Energy bounds for the spin-½ Ising–Heisenberg chain with bronze-mean bonds

An infinite chain has spins Sₙ of length ½ (ħ = 1). A bond of type A adds SᶻₙSᶻₙ₊₁ to H, and one of type B adds 0.5 Sₙ·Sₙ₊₁. The letters are those of the infinite word that A → AAAB, B → A generates. Bound the ground-state energy per site, e.

Bounds are rounded outwards (lower ones down, upper ones up). Gaps come from the printed bounds.

The word begins AAABAAABAAABAAAABAAABAAA. The letter counts transform by [[3, 1], [1, 0]], with leading eigenvalue (3 + √13)/2, so A and B have frequencies (1 + √13)/6 and (5 − √13)/6. Counting longer words in the substituted ones gives theirs likewise. Share each term equally among the windows of three spins that hold it. H is the sum of the windows' operators, so e is at least the mean of their lowest levels.

bonds | frequency | operator | lowest level
AA | (−2 + √13)/3 | 0.5 Sᶻ₁Sᶻ₂ + 0.5 Sᶻ₂Sᶻ₃ | −0.25
AB | (5 − √13)/6 | 0.5 Sᶻ₁Sᶻ₂ + 0.25 S₂·S₃ | −(1 + 2√2)/16 ≈ −0.2393
BA | (5 − √13)/6 | 0.25 S₁·S₂ + 0.5 Sᶻ₂Sᶻ₃ | −(1 + 2√2)/16 ≈ −0.2393

So e ≥ −0.2451.

On four spins equal shares give −0.2416. Shares may depend on the word, if they still add up along the chain. These optimized and rounded ones do better:

bonds | frequency | operator | lowest level
AAA | (−3 + √13)/2 | Sᶻ₂Sᶻ₃ | −0.25
AAB | (5 − √13)/6 | 0.65 Sᶻ₂Sᶻ₃ + 0.15 S₃·S₄ | −(3 + √205)/80 ≈ −0.21647
ABA | (5 − √13)/6 | 0.35 Sᶻ₁Sᶻ₂ + 0.2 S₂·S₃ + 0.35 Sᶻ₃Sᶻ₄ | −(2 + √65)/40 ≈ −0.25156
BAA | (5 − √13)/6 | 0.15 S₁·S₂ + 0.65 Sᶻ₂Sᶻ₃ | −(3 + √205)/80 ≈ −0.21647

So e ≥ −0.2348.

From above, cut the chain into blocks in symmetrized ground states, so that cut bonds average to zero. For example, open blocks have ground energies −0.250 for A, −0.375 for B, −0.750 for AAA, −0.729 for AAB and −0.684 for ABA. Optimized cuts give e ≤ −0.145 for blocks of up to 2 spins, −0.185 for 4, −0.199 for 6, −0.209 for 8, −0.213 for 10, −0.217 for 12 and −0.220 for 14. With up to six, the main blocks are AABAA (21% of the spins), AAABA (21%) and ABAAA (19%). After 6 substitutions A and B become blocks of 1549 and 469 spins that tile the chain with the frequencies of A and B. On them, matrix-product states of bond dimension 16 have energies of at most −363.290 and −109.873, so the mean energy over the mean length gives e ≤ −0.23451.

In the optimized lower bounds below, each window may pass to the next any operator on their common spins, which can beat the shares printed above. A gap is the distance to −0.23451, as a fraction of |e| ≈ 0.23451.

spins | words | equal shares | gap | optimized | gap | time
3 | 3 | −0.2451 | 4.5% | −0.2451 | 4.5% | 0.1 s
4 | 4 | −0.2416 | 3.0% | −0.23467 | 0.068% | 0.2 s
5 | 5 | −0.2399 | 2.3% | −0.23467 | 0.068% | 0.4 s
6 | 6 | −0.2389 | 1.9% | −0.23467 | 0.068% | 0.8 s
7 | 7 | −0.2382 | 1.6% | −0.23467 | 0.068% | 5 s

Hence −0.23467 ≤ e ≤ −0.23451. The lower bound comes from the optimized windows of four spins in this table, by a separate certificate that is not printed.